Barta's bound for the XXZ model on a 12-site fragment of the triangular lattice

For 12 spins 1/2, H = Σ (−SᵢˣSⱼˣ − SᵢʸSⱼʸ + SᵢᶻSⱼᶻ) over 19 bonds: 1–2, 1–5, 2–5, 2–6, 3–4, 3–7, 3–8, 4–8, 5–6, 5–9, 5–10, 6–7, 6–10, 7–8, 7–11, 8–11, 8–12, 9–10, 11–12. Bound the lowest energy E with total Sᶻ = 0, and the step from E to the lowest energy with Sᶻ = 1.

Bounds are rounded outwards (lower ones down, upper ones up) unless marked “about”. Errors and the step's range come from the printed bounds.

Every exchange element is −1/2, though the graph has odd loops, so E ≥ min Hψ/ψ for any ψ > 0 on the 924 configurations with 6 spins down. If a counts antiparallel bonds, ψ = 1 has Hψ/ψ = 4.75 − a. As a is at most 15 and averages 19×2×6×6/(12×11) = 114/11, −10.25 ≤ E ≤ −5.613.

Take ψ = tᵃ with t = 1.29. Exchanging an antiparallel bond's spins adds −½t^(the change in a) to the diagonal energy. The worst configuration at each a:
a | configurations | down spins of the worst | Hψ/ψ
15 | 2 | {1,3,6,8,9,11} | −2.75 − ½(8t⁻¹ + 6t⁻³ + t⁻⁶) ≥ −7.357
14 | 18 | {2,3,5,8,10,11} | −2.25 − ½(14t⁻¹) ≥ −7.677
13 | 80 | {1,4,6,7,9,11} | −1.75 − ½(3t + 1 + 9t⁻¹) ≥ −7.674
12 | 168 | {2,4,6,7,9,11} | −1.25 − ½(6t + 2 + 4t⁻¹) ≥ −7.671
11 | 208 | {1,3,5,7,9,11} | −0.75 − ½(t² + 6t + 4) ≥ −7.453
10 | 190 | {2,3,6,7,10,11} | −0.25 − ½(2t³ + 4t + 4) ≥ −6.977
9 | 130 | {1,3,7,8,9,11} | 0.25 − ½(t⁶ + 8t) ≥ −7.215
8 | 52 | {1,3,4,7,8,9} | 0.75 − ½(t⁴ + t³ + t² + 5t) ≥ −5.766
7 | 34 | {1,2,3,5,6,7} | 1.25 − ½(4t³ + 2t² + t) ≥ −5.353
6 | 24 | {1,2,4,5,6,9} | 1.75 − ½(t⁴ + t³ + t² + t + 2t⁻¹) ≥ −2.961
5 | 16 | {1,2,4,5,6,10} | 2.25 − ½(t⁶ + 2t³ + 2t) ≥ −3.491
1 | 2 | {1,2,5,6,9,10} | 4.25 − ½(t⁶) ≥ 1.945
So E ≥ −7.677. Raising t worsens the row a = 12, and lowering it a = 14. Numerically, those values of a hold 28% and 16% of the true state's weight.

For comparison, H is half the sum of the stars of 2, 3, 4 and 5 bonds around every site, with the minima −(2 + 2)/4, −(3 + 2)/4, −(4 + 2)/4 and −(5 + 2)/4, so E ≥ ½(−4×1 − 4×1.25 − 2×1.5 − 2×1.75) = −7.75.

The eigenvector certifies −7.01667 ≤ E ≤ −7.01666. Barta's and Rayleigh's bounds, each optimized, with parameters counted after symmetry and errors relative to that upper end:
  tᵃ (1 parameter): −7.673 (9.4%) and −6.725 (4.2%)
  a factor per bond (6 parameters): −7.267 (3.6%) and −6.820 (2.8%)
  + pairs at distance 2 (12 parameters): −7.118 (1.4%) and −7.0155 (0.017%)
  + all pairs (15 parameters): −7.113 (1.4%) and −7.0155 (0.017%)
Rayleigh's best t is about 1.450, and at its unrounded value Barta's bound is about −10.2.

With 5 spins down, such functions give [−6.694, −6.564]. So by them alone the step lies between −6.694 + 7.0155 = 0.3215 and −6.564 + 7.113 = 0.549. That sector's eigenvector certifies [−6.56798, −6.56797], and the two eigenvectors narrow the difference to [0.44868, 0.4487].